Spin conditions in density-matrix bounds: MgN, (7e, 8o)

The bond length is set to 2.10 Å. H is the Coulomb Hamiltonian of 7 electrons in the 8 natural orbitals of a CASSCF/cc-pVDZ solution, averaged equally over ⁴A₂ and ²A₂, with 6 inner orbitals (4 a₁, 1 b₁, 1 b₂) kept full. This finite model is defined by its integrals in double precision, and its lower bounds say nothing about the continuum.

Orbitals (C2v labels; main atomic weights; outer means beyond the valence shells):
1 (a₁): N 2sσ
2 (a₁): σ; N 2p 77%, Mg 3s 19%
3 (a₁): σ on Mg; Mg 3s 67%, Mg 3p 21%
4 (b₁), 5 (b₂): N 2pπ
6 (a₁): partly outer σ
7 (b₁), 8 (b₂): partly outer N pπ

The determinant Φ with occupations |22111000⟩ and unpaired spins up lies at −253.9743 hartree. E is H's lowest quartet eigenvalue, in millihartree (mEh) from there, and −E will be called the correlation energy. How much does each way of imposing the spin tighten the lower bound, and can the bounds order the quartet and the doublet of this H?

Energy bounds are rounded outwards (lower ones down, upper ones up). The gaps and percentages that follow come from the printed numbers.

⟨H⟩ is linear in the one- and two-electron density matrices (the moments), so its minimum under conditions that every state obeys is a lower bound, here certified in interval arithmetic. The minimizing moments are called the optimum. With annihilators a, occupations n = a†a and their total N, ⟨B†B⟩ ≥ 0 for any linear combination B of monomials aa (D), a†a† (Q) or a†a (G). For aaa (T1) or a†aa (T2), the three-electron terms cancel in ⟨B†B + BB†⟩ ≥ 0. T2′ is ⟨B†B + CC†⟩ ≥ 0, where C is of type a†aa and B adds single annihilators to it.

Full CI (352 ⁴A₂ functions) gives a state Ψ with the leading weights |22111000⟩ 0.957, |21111100⟩ 0.0068, |20111200⟩ 0.0064, |21211000⟩ 0.0055, |21101110⟩ 0.0042, |21110101⟩ 0.0042 and occupations 1.991, 1.953, 1.011, 0.994, 0.994, 0.035, 0.011, 0.011. Ψ proves E ≤ −52.848 and is numerically exact, so a lower bound's gap to that is its own slack. The lowest doublet (²A₂, led by |22111000⟩ 0.962, |21211000⟩ 0.0073) is at most −40.809, the lowest sextet (⁶A₂, led by |21111100⟩ 0.960, |12111100⟩ 0.024) is at most 386.7 and the lowest octet (⁸B₂, led by |11111110⟩ 0.985, |11110111⟩ 0.015) is at most 1220.1.

With only ⟨X(N − 7)⟩ = 0, for X = 1 or a†a, every spin is admitted. ⟨X(S_z − 3/2)⟩ = 0 admits every S ≥ 3/2. ⟨S²⟩ = 15/4 on spin-averaged moments admits mixtures, such as 5/8 doublet and 3/8 sextet (5/8×3/4 + 3/8×35/4 = 15/4). Those trial states give 5/8×(−40.809) + 3/8×386.7 ≈ 119.5, which is above E, so this mixture does no harm. One can also fix ⟨S²⟩ together with any S_z of the quartet. In the top component, S_z = 3/2, which is Ψ's and has 5 ↑ and 2 ↓ electrons, ⟨S₋S₊⟩ = 15/4 − 3/2×5/2 = 0, so ⟨XS₊⟩ = 0 as well.

Lower bounds on E, with gaps over the correlation energy (– was not run):
imposed | moments | DQG | DQG+T1 | DQG+T1+T2′ | seconds | ⟨S²⟩ at DQG
no spin | 352 | −86.3 (63%) | −73.1 (38%) | −54.239 (2.6%) | 0.3/0.6/4.0 | 2.99
S², averaged | 352 | −82.1 (55%) | −66.79 (26%) | −54.219 (2.6%) | 0.3/0.7/3.5 | 3.75
S_z = 3/2 alone | 876 | −57.88 (9.5%) | −54.682 (3.5%) | – | 1.4/3.2 | 3.77
S², S_z = 1/2 | 876 | −79.4 (50%) | −64.60 (22%) | – | 1.2/2.3 | 3.75
S², S_z = 3/2, S₊ | 876 | −57.38 (8.6%) | −54.643 (3.4%) | −52.946 (0.19%) | 1.4/2.9/19 | 3.75

The top component closes 85% of the averaged DQG gap.

With S_z = 3/2 alone, the DQG optimum breaks ⟨XS₊⟩ = 0 for X = a†₅↓a₅↑.
term of XS₊ | Ψ | that optimum
a†₁↑a†₅↓a₅↑a₁↓ | 0.000 | 0.000
a†₂↑a†₅↓a₅↑a₂↓ | −0.001 | −0.001
a†₃↑a†₅↓a₅↑a₃↓ | 0.001 | 0.001
a†₄↑a†₅↓a₅↑a₄↓ | 0.000 | 0.003
n₅↓ − n₅↑n₅↓ | 0.000 | 0.005
a†₅↓a†₆↑a₆↓a₅↑ | −0.001 | 0.000
a†₅↓a†₇↑a₇↓a₅↑ | 0.000 | 0.000
a†₅↓a†₈↑a₈↓a₅↑ | 0.000 | 0.000
sum | −0.001 (0 before rounding) | 0.008

Even in the top component, the DQG optimum violates T1, for example on orbitals 1 [N 2sσ], 4, 5 [N 2pπ] and 7, 8 [partly outer N pπ]. Take B₁ = a₅↑a₄↑a₁↓ and B₂ = a₈↑a₇↑a₁↓ (braces are anticommutators).
rounded mean of | Ψ | DQG
{B₁†, B₁} = n₁↓n₄↑n₅↑ + (1−n₁↓)(1−n₄↑)(1−n₅↑) = 1 − n₁↓ − n₄↑ − n₅↑ + n₁↓n₄↑ + n₁↓n₅↑ + n₄↑n₅↑ | 0.9796 | 0.9828
{B₂†, B₂} = n₁↓n₇↑n₈↑ + (1−n₁↓)(1−n₇↑)(1−n₈↑) | 0.0039 | 0.0000
{B₁†, B₂} = [n₁↓ + (1−n₁↓)]a†₄↑a†₅↑a₈↑a₇↑ = a†₄↑a†₅↑a₈↑a₇↑ | 0.0433 | 0.0521
In the last column B₂ has a mean square of about zero, which by Cauchy–Schwarz leaves no room for such a cross term. For B = B₁ − 12B₂, ⟨B†B + BB†⟩ = 0.9828 + 144×0.0000 − 24×0.0521 = −0.2676, against 0.5020 in Ψ. Alone, this 2×2 block gives E ≥ −57.30, closing 1.8% of the gap.

There too, the DQG optimum violates T2, for example on orbitals 1 [N 2sσ], 4, 5 [N 2pπ] and 7, 8 [partly outer N pπ]. Take B₁ = a†₇↑a₅↑a₁↓ and B₂ = a†₄↑a₈↑a₁↓.
rounded mean of | Ψ | DQG
{B₁†, B₁} = n₁↓n₅↑(1−n₇↑) + (1−n₁↓)(1−n₅↑)n₇↑ = n₇↑ + n₁↓n₅↑ − n₁↓n₇↑ − n₅↑n₇↑ | 0.9796 | 0.9828
{B₂†, B₂} = n₁↓(1−n₄↑)n₈↑ + (1−n₁↓)n₄↑(1−n₈↑) | 0.0055 | 0.0016
{B₁†, B₂} = −[n₁↓ + (1−n₁↓)]a†₄↑a†₅↑a₈↑a₇↑ = −a†₄↑a†₅↑a₈↑a₇↑ | −0.0433 | −0.0521
In the last column the cross term's size exceeds the Cauchy–Schwarz limit √(0.9828×0.0016) = 0.0397. For B = B₁ + 14B₂, ⟨B†B + BB†⟩ = 0.9828 + 196×0.0016 − 28×0.0521 = −0.1624, against 0.8452 in Ψ. Alone, this 2×2 block gains next to nothing.

With averaged moments, the DQG optimum violates T1, for example on orbitals 2 [σ] and 6 [partly outer σ]. For B = a₆↑a₂↓a₂↑, {B†, B} = n₂↑n₂↓n₆↑ + (1−n₂↑)(1−n₂↓)(1−n₆↑) = 1 − n₂↑ − n₂↓ − n₆↑ + n₂↑n₂↓ + n₂↑n₆↑ + n₂↓n₆↑ has the mean 0.003 in the averaged Ψ, but −0.006 in that optimum.

The doublet is bounded with averaged moments and ⟨S²⟩ = 3/4. With the top component's bounds and the two trial energies, that encloses its height above the quartet.
conditions | doublet ≥ | at least | at most
DQG | −75.8 | −75.8 − (−52.848) = −22.952 | −40.809 − (−57.38) = 16.571
DQG+T1 | −63.8 | −63.8 − (−52.848) = −10.952 | −40.809 − (−54.643) = 13.834
DQG+T1+T2′ | −41.787 | −41.787 − (−52.848) = 11.061 | −40.809 − (−52.946) = 12.137
DQG+T1+T2′ proves that the quartet is the lower of the two in these orbitals, and the last rung pins the splitting to a width of 1.076, or 8.9% of the trial energies' difference.